An infinite flat honeycomb sheet of TlP, with a cell of 8.1 bohr and model ions

The sheet has two axes of 8.1 bohr at 120°, and each cell holds Tl at (1/3, 2/3, 0) and P at (2/3, 1/3, 0), given as two fractions of those axes and a height z in bohr. The atoms are clamped model ions, with Z = 3, r_c = 1.15 for Tl, and Z = 5, r_c = 0.9 for P. They repel as point charges, and attract an electron by −Z[erf(2r/r_c + 2) + erf(2r/r_c − 2)]/2r. Electrons, N = 8 per cell, move in all of three-dimensional space with kinetic energy p²/2 and repulsion 1/r (atomic units). Bound the ground-state energy per cell, e, in the limit of large periodic supercells.

Bounds are rounded outwards (lower ones down, upper ones up). Gaps and percentages come from the printed numbers.

From below. Replace the repulsion by erf(r/s)/r with s = 1.8, which is smaller and has a positive Fourier transform. Its energy then lies above its tangent at any reference charge (Onsager). Neutralize each ion by Gaussian clouds ∝ exp(−r²/w²), with the charges Tl 1.6 (w = 2.6) + 1.4 (w = 2.7); P 5 (w = 1.8). The electrons become independent, and a cloud of charge q adds q erf(r/√(w² + s²))/r to its ion's potential, which makes it short-ranged:

r | 0.5 | 1 | 2 | 3 | 5
Tl | 0.72 | −0.044 | −0.54 | −0.19 | −0.016
P | 1.1 | −1.0 | −0.67 | −0.16 | −0.0055

The constants per cell are −N/(s√π) = −2.508 for the electrons' self-energy, −5.747 for the clouds', and 0.713 from the leftover repulsions Σqq′ erfc(d/√(w² + w′² + s²))/d between sites at distance d. They come from these pairs, at unrounded d:

pair | d | number per cell | energy
Tl–P | 4.677 | 3 | 0.690
Tl–Tl | 8.100 | 3 | 0.019
P–P | 8.100 | 3 | 0.002
Tl–P | 9.353 | 3 | 0.002
others | – | – | 2×10⁻⁵

Neumann walls can only lower the levels, so cut space at a centred slab of thickness 12. Outside it the potential exceeds −0.0049, so nothing there lies below the Fermi level, −0.134. Each screened ion's potential is negative from the walls on, so adding its mirror images lowers the potential inside and makes it periodic. Those bands are certified with 1767 cosine and plane waves, where a Schur complement for the others costs 0.0018, and on 81 k-points, where concavity in k costs 0.013. With both allowances they sum to at least −2.441, and the occupied ones, with all but the farthest waves' part of that complement, are:

band | parity | near k = 0 | sampled range | electrons | energy
1 | even in z | −0.570 | −0.570 to −0.547 | 2 | −1.111
2 | even in z | −0.190 | −0.315 to −0.190 | 2 | −0.576
3 | even in z | −0.190 | −0.252 to −0.190 | 2 | −0.439
4 | odd in z | −0.177 | −0.177 to −0.134 | 2 | −0.301
The energies total −2.427. Concavity, the farthest waves and rounding take off another 0.014.

From above. Take Bloch orbitals that vanish on the walls (1646 waves, periodic parts frozen around each of 25 k-points). Confining the electric field to the slab can only raise its energy (Thomson), which bounds the electrostatics by an Ewald sum over mirror images, whose cores only repel. The freezing damps exchange at separation r by no more than a factor 1 − (r/19)², and what lies beyond is negative and dropped.

trial state | kinetic | ions and Hartree ≤ | exchange ≤ | e ≤ | time
unpolarized | 2.796 | −8.812 | −1.967 | −7.98 | 10 s

The lower bound depends on the clouds as follows, each with its own s. The sums list the three constants in the order above, and gaps are relative to the trial state's exchange energy.

clouds | s | constants + bands | e ≥ | gap to −7.98, over 1.967 | time
points (w = 0) | 2.5 | −1.805 − 7.673 + 0.079 − 1.583 | −10.99 | 153% | 5 s
Tl 3 (w = 2.6); P 5 (w = 1.8) | 1.8 | −2.508 − 5.764 + 0.686 − 2.396 | −9.99 | 102% | 5 s
Tl 1.6 (w = 2.6) + 1.4 (w = 2.7); P 5 (w = 1.8) | 1.8 | −2.508 − 5.747 + 0.713 − 2.441 | −9.99 | 102% | 4 s

At fixed clouds, s trades two losses, measured here in the best trial state: the dropped repulsion erfc(r/s)/r, mirror images included, and the energy of the density's fluctuations about its mean.

s | dropped repulsion | fluctuations | constants + bands | e ≥
0.81 | 0.171 | 3.75 | −5.572 − 6.606 + 0.445 − 0.583 | −12.32
1.3 | 0.446 | 1.83 | −3.472 − 6.216 + 0.549 − 1.215 | −10.36
1.8 | 0.853 | 1.05 | −2.508 − 5.747 + 0.713 − 2.441 | −9.99
2.2 | 1.25 | 0.723 | −2.052 − 5.362 + 0.890 − 3.643 | −10.17
2.7 | 1.83 | 0.489 | −1.672 − 4.901 + 1.170 − 5.273 | −10.68

The walls can also be moved in. The spreads are the electrons' uncertified rms z.

slab | potential outside ≥ | e ≥ (Neumann) | spread | e ≤ (Dirichlet) | spread
7 | −0.181 | −10.17 | 1.48 | −7.72 | 1.27
10 | −0.023 | −10.00 | 1.47 | −7.96 | 1.46
12 | −0.0049 | −9.99 | 1.45 | −7.98 | 1.51

So −9.99 ≤ e ≤ −7.98, a gap of 0.251 per electron. Per cell it is 102% of the trial exchange energy and 25% of the upper bound's size. Narrowing the slab to 7 costs 0.18 below and 0.26 above. At s = 1.8 the two losses make up 42.4% and 52.2% of the gap, and the band sum's allowances 0.7%, which leaves 4.7% for the rest.